Borromean windows of AABB and its parts, in Yukawa wells

Particles move in the three-dimensional continuum at zero total momentum, with H = Σkᵢpᵢ² + gΣxᵢⱼ v(rᵢⱼ), p = −i∇ and v(r) = −exp(−r)/r. Here k = ħ²/2m is 1 for A and 1/3 for B, and x is 1.5 for AA, 1 for AB and 0 for BB. Like particles are bosons. For AAB, ABB and AABB, numbered as written, bound the critical g above which H has negative spectrum. Which can be bound while none of their parts is?

Bounds are rounded outwards (lower ones down, upper ones up), which can only narrow a proved window. The table's ratios come from the printed bounds, and are also rounded outwards.

Counting nodes at zero energy shows that p² + gv first binds at g₀ ∈ [1.6798, 1.6799]. So a pair binds at g₀(kᵢ + kⱼ)/x, which is in [2.239, 2.240] for AA and [2.239, 2.240] for AB.
If the kinetic energy T is at least Σaᵢⱼpᵢⱼ², with each pᵢⱼ conjugate to rᵢⱼ, then H ≥ 0 for g ≤ g₀ min(a/x). The naive shares (kᵢ + kⱼ)/(number of bodies − 1) drop each pair's overall motion, and Hall and Post's (kᵢ + kⱼ)(mᵢ + mⱼ)/Σm do not. Better still, take a simplex with squared edges Dᵢⱼ, put (Dⱼₗ − Dᵢₗ)/2Dᵢⱼ of each spectator's pₗ into pᵢⱼ, match T whenever pᵢ = −pⱼ and the rest vanish, and tune D until a is nearly proportional to x. Shares and their equations are exact rationals, used unrounded, and decimals of a/x are rounded down. In the other direction, a trial state has negative energy above g = ⟨T⟩/⟨−Σxv⟩.

AAB. For AA and AB, the naive a/x = (2/3, 2/3) gives 1.119, and Hall and Post's (8/15, 16/15) gives only 0.895. Edges D₁₂ = 36 and D₁₃ = 29 give p₁₂ = (p₁ − p₂)/2 and p₁₃ = (p₁ − p₃)/2 − (7/58)p₂. Matching needs
a₁₂ + (648/841) a₁₃ = 2
(1/4) a₁₂ + (962/841) a₁₃ = 4/3
so T = (53/40) p₁₂² + (841/960) (p₁₃² + p₂₃²). Now a/x ≥ (0.8833, 0.8760), and nothing binds up to 1.471. A Gaussian with ⟨r²⟩ ≈ (4.60, 3.74) has ⟨T⟩ ≤ 1.703 and ⟨Σxv⟩ ≤ −0.7139, so its energy is negative from g = 2.386.

ABB. For AB, the naive a/x = 2/3 gives 1.119, and Hall and Post's 16/21 gives 1.279. Edges D₁₂ = 21 and D₂₃ = 23 give p₁₂ = (p₁ − p₂)/2 + (1/21)p₃ and p₂₃ = (p₂ − p₃)/2. Matching needs
1.2046 a₁₂ + (1/4) a₂₃ ≈ 1.333
0.5998 a₁₂ + a₂₃ ≈ 0.6667
so T ≈ 1.106 (p₁₂² + p₁₃²) + 0.003225 p₂₃². Now a/x ≥ 1.106, and nothing binds up to 1.857. A Gaussian with ⟨r²⟩ ≈ (4.05, 4.44) has ⟨T⟩ ≤ 1.232 and ⟨Σxv⟩ ≤ −0.4102, so its energy is negative from g = 3.004.

AABB. For AA and AB, the naive a/x = (4/9, 4/9) gives 0.746, and Hall and Post's (1/3, 2/3) gives only 0.559. Edges D₁₂ = 72, D₁₃ = 64 and D₃₄ = 61 give p₁₂ = (p₁ − p₂)/2, p₁₃ = (p₁ − p₃)/2 − (1/16)p₂ − (3/128)p₄ and p₃₄ = (p₃ − p₄)/2. Matching needs
a₁₂ + (81/64) a₁₃ = 2
(1/4) a₁₂ + 1.4669 a₁₃ + (1/4) a₃₄ ≈ 1.333
0.9084 a₁₃ + a₃₄ ≈ 0.6667
so T ≈ 1.086 p₁₂² + 0.7220 (p₁₃² + p₁₄² + p₂₃² + p₂₄²) + 0.01080 p₃₄². Now a/x ≥ (0.7241, 0.7219), and nothing binds up to 1.212. A Gaussian with ⟨r²⟩ ≈ (4.39, 3.94, 3.78) has ⟨T⟩ ≤ 2.214 and ⟨Σxv⟩ ≤ −1.126, so its energy is negative from g = 1.967.

Sums of correlated Gaussians (their number and time in brackets) give upper bounds. The last column is the critical g relative to the g at which one of the cluster's pairs first binds, so it is at most 1.
cluster | critical g ≥ | ≤, small basis | ≤, large basis | ratio
AAB | 1.471 | 1.824 (8, 0.2 s) | 1.797 (32, 1.6 s) | [0.656, 0.803]
ABB | 1.857 | 2.148 (8, 0.2 s) | 2.125 (32, 1.5 s) | [0.829, 0.950]
AABB | 1.212 | 1.585 (10, 0.7 s) | 1.572 (48, 12 s) | [0.541, 0.703]
AAB is bound with no bound part for 1.797 < g ≤ 2.239. ABB is bound with no bound part for 2.125 < g ≤ 2.239. AABB has negative spectrum before any pair does, but AAB is only excluded up to 1.471, so which of them binds first is undecided.